Three lower bounds compared for a linear-plus-cubic potential in three dimensions

(a) A particle in three dimensions has H = −∇² + V with V = r³/2 + r/4 (ħ²/2m = 1). E₀ is its lowest energy. Bound E₀ by a solvable potential, by a factorization and by Temple's inequality.
(b) As in (a), with V = r³/2 + 9r.

Bounds are rounded outwards (lower ones down, upper ones up), and energy variances are rounded up. Gaps, percentages and ratios of misses come from the rounded numbers as printed.

(a) The ground state has no node, so work among radial states. Here ∇²ψ = ψ″ + 2ψ′/r, with weight r².

The harmonic potential V₀ = r² has levels eₙ = 4n + 3. Since
  V − V₀ + 7/25 = r³/2 − r² + r/4 + 7/25 = (r − 6/5)²(r/2 + 31/160) + (1/160)(r − 2/5)² ≥ 0
min–max gives E₀ ≥ 3 − 7/25 = 68/25.

For real W(r), integrating ‖ψ′ + Wψ‖² by parts gives H = A†A + U, with A = d/dr + W and U = V + div W − W², where div W = W′ + 2W/r (it is enough to treat ψ that vanish near r = 0). As A†A ≥ 0, E₀ ≥ inf U, and a number lies under U if the difference can be written with no negative term. With W = kr + b + a/r, U = r³/2 − k²r² + (1/4 − 2bk)r − 2ak − b² + 3k + (2b − 2ab)/r + (a − a²)/r², and inf U is largest near a = 0.0790, b = −0.225 and k = 1.16. For W = 7r/6 − 1/4 + 1/(10r),
  div W = 7/2 − 1/(2r) + 1/(10r²) and W² = 49r²/36 − 7r/12 + 71/240 − 1/(20r) + 1/(100r²)
  U = r³/2 − 49r²/36 + 5r/6 + 769/240 − 9/(20r) + 9/(100r²)
  r²(U − 1003/360) = r⁵/2 − 49r⁴/36 + 5r³/6 + 301r²/720 − 9r/20 + 9/100 = (r − 2/5)²[(1/2)r(r − 4/3)² + (67/180)(r − 407/335)² + 4009/402000] + 14/28125 ≥ 0
so E₀ ≥ 1003/360 > 2.78.

Let E₁ be the next level in this sector. The harmonic potential V₀ = 25r²/16 has levels eₙ = (5/4)(4n + 3). Since
  V − V₀ + 7/4 = r³/2 − 25r²/16 + r/4 + 7/4 = (r − 2)²(r/2 + 7/16) ≥ 0
min–max gives E₁ ≥ 35/4 − 7/4 = 7. If E₁ ≥ ρ, then (H − E₀)(H − ρ) ≥ 0, so a state of mean energy η < ρ and variance σ² gives Temple's bounds η − σ²/(ρ − η) ≤ E₀ ≤ η.

For ψ = (1 + 2r)φ with φ = e^(−2r), (H − 3)ψ = (r⁴ + r³/2 + r²/2 − 55r/4 + 9)φ. Averaging over the normalized φ², ⟨rⁿ⁺¹⟩/⟨rⁿ⟩ = (n + 3)/4, so ⟨r⟩ = 3/4, ⟨r²⟩ = 3/4, ⟨r³⟩ = 15/16, ⟨r⁴⟩ = 45/32, ⟨r⁵⟩ = 315/128, ⟨r⁶⟩ = 315/64, ⟨r⁷⟩ = 2835/256 and ⟨r⁸⟩ = 14175/512. Then
  ‖ψ‖² = ⟨4r² + 4r + 1⟩ = 3 + 3 + 1 = 7
  (ψ, (H − 3)ψ) = ⟨2r⁵ + 2r⁴ + 3r³/2 − 27r² + 17r/4 + 9⟩ = 315/64 + 45/16 + 45/32 − 81/4 + 51/16 + 9 = 69/64
  ‖(H − 3)ψ‖² = ⟨r⁸ + r⁷ + 5r⁶/4 − 27r⁵ + 9r⁴/2 − 19r³/4 + 3169r²/16 − 495r/2 + 81⟩ = 14175/512 + 2835/256 + 1575/256 − 8505/128 + 405/64 − 285/64 + 9507/64 − 1485/8 + 81 = 12423/512
so η = 3 + (69/64)/7 = 1413/448 and σ² = (12423/512)/7 − (69/448)² < 3.45. Thus E₀ ≥ 1413/448 − 3.45/(7 − 1413/448) > 2.25.

So 2.78 ≤ E₀ ≤ 3.16, a gap of 13% of the zero-point energy. Numerically (uncertified) E₀ ≈ 2.890. On the same scale the lower bounds 2.72, 2.78 and 2.25 miss it by 5.9%, 3.8% and 22%, and the upper by 9.3%. Here the factorization comes 0.17/0.11 ≈ 1.5 times closer than the solvable potential.

(b) The isotonic potential V₀ = 4r² − 5/(36r²) has levels eₙ = 2(4n + 8/3). Since
  r²(V − V₀ − 15/4) = r⁵/2 − 4r⁴ + 9r³ − 15r²/4 + 5/36 = (r − 1/3)²[(r − 15/4)²(r/2 + 29/672) + (9/224)(r − 31/12)²] + (25/216)(r − 3/5)² ≥ 0
min–max gives E₀ ≥ 16/3 + 15/4 = 109/12.

With W = br + a, U = r³/2 − b²r² + (9 − 2ab)r + 3b − a² + 2a/r, and inf U is largest near a = 0.572 and b = 1.81. For W = 9r/5 + 3/5,
  div W = 27/5 + 6/(5r) and W² = 81r²/25 + 54r/25 + 9/25
  U = r³/2 − 81r²/25 + 171r/25 + 126/25 + 6/(5r)
  r(U − 201/20) = r⁴/2 − 81r³/25 + 171r²/25 − 501r/100 + 6/5 = (1/2)(r² − 81r/25 + 3/2)² + (3/40)(r − 1)² + 81r²/5000 ≥ 0
so E₀ ≥ 201/20 = 10.05.

The isotonic potential V₀ = 4r² − 3/(16r²) has levels eₙ = 2(4n + 5/2). Since
  r²(V − V₀ − 7/2) = r⁵/2 − 4r⁴ + 9r³ − 7r²/2 + 3/16 = (r − 1/3)²[(r − 15/4)²(r/2 + 1/12) + 3r/32 + 119/1728] + 17r/162 + 193/3888 ≥ 0
min–max gives E₁ ≥ 13 + 7/2 = 33/2.

For ψ = (1 + 3r)φ with φ = e^(−3r), (H − 11)ψ = (3r⁴/2 + r³/2 + 27r² − 51r + 16)φ. Averaging over the normalized φ², ⟨rⁿ⁺¹⟩/⟨rⁿ⟩ = (n + 3)/6, so ⟨r⟩ = 1/2, ⟨r²⟩ = 1/3, ⟨r³⟩ = 5/18, ⟨r⁴⟩ = 5/18, ⟨r⁵⟩ = 35/108, ⟨r⁶⟩ = 35/81, ⟨r⁷⟩ = 35/54 and ⟨r⁸⟩ = 175/162. Then
  ‖ψ‖² = ⟨9r² + 6r + 1⟩ = 3 + 3 + 1 = 7
  (ψ, (H − 11)ψ) = ⟨9r⁵/2 + 3r⁴ + 163r³/2 − 126r² − 3r + 16⟩ = 35/24 + 5/6 + 815/36 − 42 − 3/2 + 16 = −185/72
  ‖(H − 11)ψ‖² = ⟨9r⁸/4 + 3r⁷/2 + 325r⁶/4 − 126r⁵ + 726r⁴ − 2738r³ + 3465r² − 1632r + 256⟩ = 175/72 + 35/36 + 11375/324 − 245/6 + 605/3 − 6845/9 + 1155 − 816 + 256 = 21895/648
so η = 11 + (−185/72)/7 = 5359/504 and σ² = (21895/648)/7 − (185/504)² < 4.7. Thus E₀ ≥ 5359/504 − 4.7/(33/2 − 5359/504) > 9.83.

So 10.05 ≤ E₀ ≤ 10.64, a gap of 5.7% of the zero-point energy. Numerically (uncertified) E₀ ≈ 10.439. On the same scale the lower bounds 9.08, 10.05 and 9.83 miss it by 13%, 3.7% and 5.8%, and the upper by 1.9%. Here the factorization comes 0.609/0.389 ≈ 1.6 times closer than Temple's inequality.